Thermal correlation of the spin-½ transverse-field Ising ferromagnet on the two-leg ladder at T = 5

The infinite two-leg ladder has sites A and B in each cell (x). The bonds are A–A(1), A–B, B–B(1) and their translates, where a bare letter means cell 0. Each site has Pauli matrices X, Y, Z, and H is the sum of −XᵢXⱼ over bonds and −3 Zᵢ over sites. Bound ⟨X₁X₂⟩, where spin 1 is on A and spin 2 is on A(1), in any equilibrium state at temperature T = 5 that has all of H's symmetries.

Bounds are rounded outwards (lower ones down, upper ones up), unless marked "about". Gaps come from the printed numbers.

In equilibrium no local operator a can lower the free energy, which gives the energy–entropy balance ⟨a†[H,a]⟩/T ≥ ⟨a†a⟩ ln(⟨a†a⟩/⟨aa†⟩). The right side is convex, and so at least its tangent (1 + t)⟨a†a⟩ − c⟨aa†⟩ whenever c ≥ eᵗ.

Number the nearby sites 3 = A(−1), 4 = B, 5 = A(2), 6 = B(1). Then [H, X₁] = −6iY₁ and [H, Z₁] = 2iY₁X₂ + 2iY₁X₃ + 2iY₁X₄, and so on. Symmetry, with complex conjugation, reduces the averages needed below to m₁ = ⟨X₁X₂⟩, m₂ = ⟨Y₁Y₂⟩, m₃ = ⟨Z₁Z₂⟩, m₄ = ⟨X₁X₄⟩, m₅ = ⟨X₂X₃⟩, m₆ = ⟨X₂X₄⟩, m₇ = ⟨Z₁X₂X₃⟩, m₈ = ⟨Z₁X₂X₄⟩ and m₉ = ⟨Z₁⟩. Each inequality is scaled to whole numbers.

For a lower bound:
a = X₁X₂ + Y₁Y₂ − Z₁Z₂ has ⟨a†a⟩ = 3 + 2m₁ + 2m₂ − 2m₃, ⟨aa†⟩ = 3 + 2m₁ + 2m₂ − 2m₃ and ⟨a†[H,a]⟩ = 8m₁ + 8m₄ + 8m₅ + 8m₆, and with t = 0, c = 1 gives m₁ + m₄ + m₅ + m₆ ≥ 0.
a = Z₂ − X₁X₂ − Y₁Y₂ + Z₁ has ⟨a†a⟩ = 4, ⟨aa†⟩ = 4 and ⟨a†[H,a]⟩ = 12m₁ − 4m₂ + 8m₄ + 8m₇ + 8m₈, and with t = 0, c = 1 gives 3m₁ − m₂ + 2m₄ + 2m₇ + 2m₈ ≥ 0.
a = Z₂ − iX₁Y₂ + iY₁X₂ − Z₁ has ⟨a†a⟩ = 4 − 4m₁ − 4m₂ − 4m₃, ⟨aa†⟩ = 4 + 4m₁ + 4m₂ − 4m₃ and ⟨a†[H,a]⟩ = −8 + 16m₁ + 8m₂ + 8m₃ + 8m₄ − 8m₅ − 8m₆, and with t = 1/2, c = 5/3 gives −7 + 119m₁ + 107m₂ + 7m₃ + 12m₄ − 12m₅ − 12m₆ ≥ 0.
a = X₂ + iY₂ + X₁ + iY₁ has ⟨a†a⟩ = 4 + 2m₁ + 2m₂ − 4m₉, ⟨aa†⟩ = 4 + 2m₁ + 2m₂ + 4m₉ and ⟨a†[H,a]⟩ = −24 − 4m₁ − 12m₂ − 4m₃ + 4m₄ + 4m₇ + 4m₈ + 28m₉, and with t = −1, c = 3/8 gives −66 − m₁ − 33m₂ − 16m₃ + 16m₄ + 16m₇ + 16m₈ + 142m₉ ≥ 0.
Stationarity, ⟨[H, X₁Y₂]⟩ = 0, gives 3m₁ − 3m₂ − m₇ − m₈ − m₉ = 0.
Added with weights 59, 63, 5, 1, 142, these make −101 + 1268m₁ + 13m₂ + 19m₃ + 261m₄ − m₅ − m₆ ≥ 0. As no m exceeds 1 in size, m₁ ≥ −97/634, about −0.153.

For an upper bound:
a = Z₂ + X₁X₂ + Z₁ has ⟨a†a⟩ = 3 + 2m₃, ⟨aa†⟩ = 3 + 2m₃ and ⟨a†[H,a]⟩ = −4m₁ + 8m₂ + 4m₄ − 4m₇ − 4m₈ + 8m₉, and with t = 0, c = 1 gives −m₁ + 2m₂ + m₄ − m₇ − m₈ + 2m₉ ≥ 0.
a = Z₂ + iX₁Y₂ − iY₁X₂ − Z₁ has ⟨a†a⟩ = 4 + 4m₁ + 4m₂ − 4m₃, ⟨aa†⟩ = 4 − 4m₁ − 4m₂ − 4m₃ and ⟨a†[H,a]⟩ = 8 + 16m₁ + 8m₂ − 8m₃ + 8m₄ + 8m₅ + 8m₆, and with t = 3/2, c = 9/2 gives 12 − 31m₁ − 33m₂ − 12m₃ + 2m₄ + 2m₅ + 2m₆ ≥ 0.
a = X₂ − iY₂ − iY₁ − Z₁X₂ has ⟨a†a⟩ = 4 + 2m₁ + 2m₂ − 2m₃, ⟨aa†⟩ = 4 − 2m₁ + 2m₂ + 2m₃ − 4m₉ and ⟨a†[H,a]⟩ = 16 + 18m₁ + 10m₂ − 16m₃ + 6m₄ + 4m₅ + 4m₆ − 2m₇ − 2m₈ + 10m₉, and with t = 3/2, c = 9/2 gives 28 − 26m₁ + 15m₂ + 27m₃ + 3m₄ + 2m₅ + 2m₆ − m₇ − m₈ − 40m₉ ≥ 0.
a = −iY₂ − X₁Z₂ − iY₁ − Z₁X₂ has ⟨a†a⟩ = 4 + 4m₁ + 4m₂ − 4m₃, ⟨aa†⟩ = 4 − 4m₁ + 4m₂ + 4m₃ and ⟨a†[H,a]⟩ = 8 + 16m₁ + 8m₂ − 8m₃ + 8m₄ + 8m₅ + 8m₆, and with t = 3/2, c = 9/2 gives 12 − 31m₁ + 12m₂ + 33m₃ + 2m₄ + 2m₅ + 2m₆ ≥ 0.
Stationarity, ⟨[H, X₁Y₂]⟩ = 0, gives −3m₁ + 3m₂ + m₇ + m₈ + m₉ = 0.
Added with weights 81, 16, 6, 1, 87, these make 372 − 1025m₁ − 3m₂ + 3m₃ + 133m₄ + 46m₅ + 46m₆ + 9m₉ ≥ 0. As no m exceeds 1 in size, m₁ ≤ 612/1025, about 0.597.

Imposing this for every a on k connected sites, at 12 equally spaced t up to ±1.375, with stationarity and positive density matrices on k + 1 sites, is a semidefinite program. Gaps are relative to a 14-site cluster's uncertified 0.17.
k | shapes of k sites | unknown averages | m₁ ≥ | m₁ ≤ | gap | time
1 | 1 | 7 | −0.427 | 0.955 | 813% | 0.5 s
2 | 2 | 25 | 0.060 | 0.323 | 155% | 0.3 s
3 | 2 | 135 | 0.115 | 0.253 | 81% | 2 s

At k = 3, the range is [−0.726, 0.726] without the balance inequalities, [0.112, 0.486] with only the negative t, [0.096, 0.254] with only the positive t, and [0.114, 0.266] with four t up to ±1.125. Leaving out stationarity gives [0.083, 0.296]. At other temperatures, with the t spaced to suit, it is [0.044, 0.055] at T = 20, [0.078, 0.120] at T = 10, [0.130, 0.371] at T = 5/2 and [0.127, 0.368] at T = 5/4.